Casimir inequalities for the spin-3/2 Heisenberg two-leg ladder

Each cell n ∈ ℤ has spins aₙ and bₙ of length 3/2 (ħ = 1), and

H = Σₙ [2 (aₙ·aₙ₊₁ + bₙ·bₙ₊₁) + aₙ·bₙ].

Bound the ground-state energy per cell, e, in exact rationals by adding angular momenta.

Bounds and percentage ranges are rounded outwards (lower ends down, upper ends up), but a fraction's decimal after ≈ is rounded to the nearest. The gap and percentages come from the printed bounds.

Averaged over n, let x = ⟨aₙ·aₙ₊₁ + bₙ·bₙ₊₁⟩/2 and y = ⟨aₙ·bₙ⟩, so that e = 4x + y. A block here is two groups of spins, with one coupling inside each and one between them. The pairs in a group of total length A add up to [A(A + 1) − Σs(s + 1)]/2, and groups of lengths A ≥ B have a scalar product in [−B(A + 1), AB]. A block's lowest level, averaged over its images under the lattice's symmetries, is a linear inequality on the means, and a linear program combines these.

Single bonds give x ≥ −15/4 and y ≥ −15/4, so e ≥ −15 − 15/4 = −75/4 = −18.75.

Blocks of three spins:
- a₂·(a₁ + a₃) ≥ −3/2×(3 + 1), so x ≥ −3 (the last optimum had −15/4).
- a₁·(b₁ + a₂) ≥ −3/2×(3 + 1), so x + y ≥ −6 (was −15/2).
Then e = 3x + (x + y) ≥ −9 − 6 = −15. An optimal point is x = −3, y = −3.

Blocks of four spins:
- a₂·(a₁ + b₂ + a₃) ≥ −3/2×(9/2 + 1), so 2x + y ≥ −33/4 (was −9).
Then e = 2x + (2x + y) ≥ −6 − 33/4 = −57/4 = −14.25. An optimal point is x = −3, y = −9/4. Such blocks of five or six gain nothing in x and y alone.

All two-group blocks of up to six among seven consecutive spins (ordered a₁, b₁, a₂, …), with 7 unknowns, stay at −57/4.

From above, take products of blocks in which two groups at full length are coupled to their least total spin. The projection theorem gives the moments, and a bond between blocks has their product. Periods of 1, 2, 3 and 4 cells were searched.
- Single spins, repeated every two cells: point a₁, b₂ up and b₁, a₂ down. Then x = −9/4 and y = −9/4, so e ≤ −45/4 = −11.25.
- Pairs: nothing lower was found.
- Up to five spins, repeated every four cells: couple a₁ + b₂ + a₃ (spin 9/2) with a₂ to total spin 3, pointing up, so that, for example, ⟨a₁·a₂⟩ = −11/4, ⟨aᶻ₁⟩ = 11/8 and ⟨aᶻ₂⟩ = −9/8; likewise b₃ + a₄ + b₅ with b₄, pointing down. Then x = (−4×11/4 − 4×121/64)/8 = −297/128 and y = (−2×121/64 − 2×11/4)/4 = −297/128, so e ≤ −1485/128 ≈ −11.6016.

Numerically, locally translation-invariant density matrices on 6 spins certify e ≥ −13.674 (0.9 s for the best cluster tried), and a matrix-product state of bond dimension 32 certifies e ≤ −13.179 (2 s). The gap between the rational bounds −57/4 and −1485/128 is 2.65, about 20% of |e| ≈ 13.179. By the numerical bounds, the rational lower bound's own error is 21 to 41% of that gap.

The matrix-product state has x = −2.709 and y = −2.344 (uncertified). Its excess over −57/4, which includes its own error, is the sum of each inequality's slack times its multiplier:

inequality | slack | multiplier | product
x ≥ −3 | 0.291 | 2 | 0.582
2x + y ≥ −33/4 | 0.488 | 1 | 0.488

These products, from the rounded means, add up to 1.070.

With coupling J on the y bonds, e = 4x + Jy. The inequalities above give:

J | optimal x, y | e ≥
0 to 2 | −3, −9/4 | −12 − (9/4)J
2 to 8 | −9/4, −15/4 | −9 − (15/4)J